Two-electron density-matrix bounds for quartet FeBr, (5e, 5o)

The bond length is set to 2.24 Å. H is the Coulomb Hamiltonian of 5 electrons in the 5 natural orbitals of a ⁴A₂ CASSCF/cc-pVDZ solution, with 28 inner orbitals (14 a₁, 2 a₂, 6 b₁, 6 b₂) kept full. This finite model is defined by its integrals in double precision, and its lower bounds say nothing about the continuum.

Orbitals (C2v labels; main atomic weights):
1 (a₁): σ on Fe; Fe 3d 50%, Fe 4s 44%
2 (a₁): Fe 3dδ
3 (b₁), 4 (b₂): Fe 3dπ
5 (a₁): σ on Fe; Fe 3d 46%, Fe 4s 39%

The determinant Φ with occupations |21110⟩ and unpaired spins up lies at −3834.7542 hartree. E is H's lowest quartet eigenvalue, in millihartree (mEh) from there, and −E will be called the correlation energy. How closely does each positivity condition bound E, and what does it forbid?

Energy bounds are rounded outwards (lower ones down, upper ones up). The gaps and percentages that follow come from the printed numbers, and are rounded up where marked ≤.

⟨H⟩ is linear in the one- and two-electron density matrices (the moments), so its minimum under conditions that every state obeys is a lower bound, here certified in interval arithmetic. The minimizing moments are called the optimum. With annihilators a, occupations n = a†a and their total N, ⟨B†B⟩ ≥ 0 for any linear combination B of monomials aa (D), a†a† (Q) or a†a (G). With S_z = S = 3/2, the sum rules are ⟨X(N↑ − 4)⟩ = ⟨X(N↓ − 1)⟩ = ⟨XS₊⟩ = 0 for X = 1 or a†a. They fix 6 ↑↑, 4 ↑↓ and 0 ↓↓ electron pairs, and 0, 4 and 6 hole pairs. The 165 distinct moments fill blocks of these sizes.
operators | A₁ | A₂ | B₁ | B₂
D, Q, ΔS_z = 0 | 11 | 2 | 6 | 6
D, Q, ΔS_z = ±1 | 3 | 1 | 3 | 3
G, ΔS_z = 0 | 22 | 4 | 12 | 12
G, ΔS_z = ±1 | 11 | 2 | 6 | 6

H couples Φ by V = 68 mEh to a function with occupations |11111⟩ that lies Δ = 116 above it, so those two alone reach about Δ/2 − √(V² + Δ²/4) = −31. Full CI (10 ⁴A₂ functions) gives a state Ψ with the leading weights |21110⟩ 0.438, |11111⟩ 0.342, |01112⟩ 0.220 and occupations 1.218, 1.000, 1.000, 1.000, 0.782. With such a weight, Φ may lie well above the Hartree–Fock determinant, which would make relative gaps look smaller. Ψ proves E ≤ −127.6838 and is numerically exact, so a lower bound's gap to that is its own slack.

In the ladder, Pauli caps each spin orbital at one electron. An eigenvalue is the least value of a condition's mean square over B with coefficients of norm 1, and the last column has those below −10⁻⁵ of the next two conditions, at each optimum.
conditions | E ≥ | gap | gap over −E | seconds | eigenvalues
D | −265.8 | 138.1162 | 108% | 0.02 | Q −1.1, G −2.2
D+Pauli | −259.7 | 132.0162 | 103% | 0.03 | Q −1.0, G −1.9
DQ | −138.92 | 11.2362 | 8.8% | 0.04 | G −0.096
DG | −127.6839 | 0.0001 | ≤ 0.000079% | 0.05 | –
DQG | −127.6839 | 0.0001 | ≤ 0.000079% | 0.06 | –

The D+Pauli optimum violates Q, for example on orbitals 3, 4 [Fe 3dπ]. For B = a†₃↑a†₄↑, B†B = (1−n₃↑)(1−n₄↑) = 1 − n₃↑ − n₄↑ + n₃↑n₄↑ has the rounded mean 0.000 in Ψ, but −1.000 in that optimum. In all, Q closes 91% of the D+Pauli gap. Imposing this inequality alone gives E ≥ −255.4, or 3.6% of the gain from Q. All of Q on these 2 orbitals gives E ≥ −254.6, or 4.2% of that gain.

The DQ optimum violates G, for example on orbitals 1 [σ on Fe], 3, 4 [Fe 3dπ] and 5 [σ on Fe]. Take B₁ = a†₁↑a₅↓, B₂ = a†₄↑a₄↓ and B₃ = a†₃↑a₃↓.
rounded mean of | Ψ | DQ
B₁†B₁ = (1−n₁↑)n₅↓ = n₅↓ − n₁↑n₅↓ | 0.220 | 0.225
B₂†B₂ = (1−n₄↑)n₄↓ = n₄↓ − n₄↑n₄↓ | 0.044 | 0.048
B₃†B₃ = (1−n₃↑)n₃↓ = n₃↓ − n₃↑n₃↓ | 0.044 | 0.048
B₁†B₂ = a†₅↓a₁↑a†₄↑a₄↓ = −a†₄↑a†₅↓a₄↓a₁↑ | 0.099 | 0.119
B₁†B₃ = a†₅↓a₁↑a†₃↑a₃↓ = −a†₃↑a†₅↓a₃↓a₁↑ | 0.099 | 0.119
B₂†B₃ = a†₄↓a₄↑a†₃↑a₃↓ = a†₃↑a†₄↓a₄↑a₃↓ | 0.044 | 0.000
For B = B₁ − B₂ − B₃, the last column gives ⟨B†B⟩ = 0.225 + 0.048 + 0.048 − 2×0.119 − 2×0.119 + 2×0.000 = −0.155, against 0.000 in Ψ. In all, G closes 99.999% of the DQ gap. Imposing this 3×3 block alone gives E ≥ −138.18, or 6.6% of the gain from G. All of G on these 4 orbitals gives E ≥ −138.18, or 6.6% of that gain.

The optima's moments, here and above, are uncertified. In this selection, n with no arrow counts both spins, and S is an orbital's spin.
rounded mean of | Ψ | DQG | DQ
n₁ | 1.218 | 1.218 | 1.190
n₂, n₃, n₄ | 1.000 | 1.000 | 1.000
n₅ | 0.782 | 0.782 | 0.810
a†₅↑a†₅↓a₁↓a₁↑ | −0.311 | −0.311 | −0.305
S₃·S₄ | 0.250 | 0.250 | 0.226
S₂·S₃ | 0.250 | 0.250 | 0.262

So −127.6839 ≤ E ≤ −127.6838.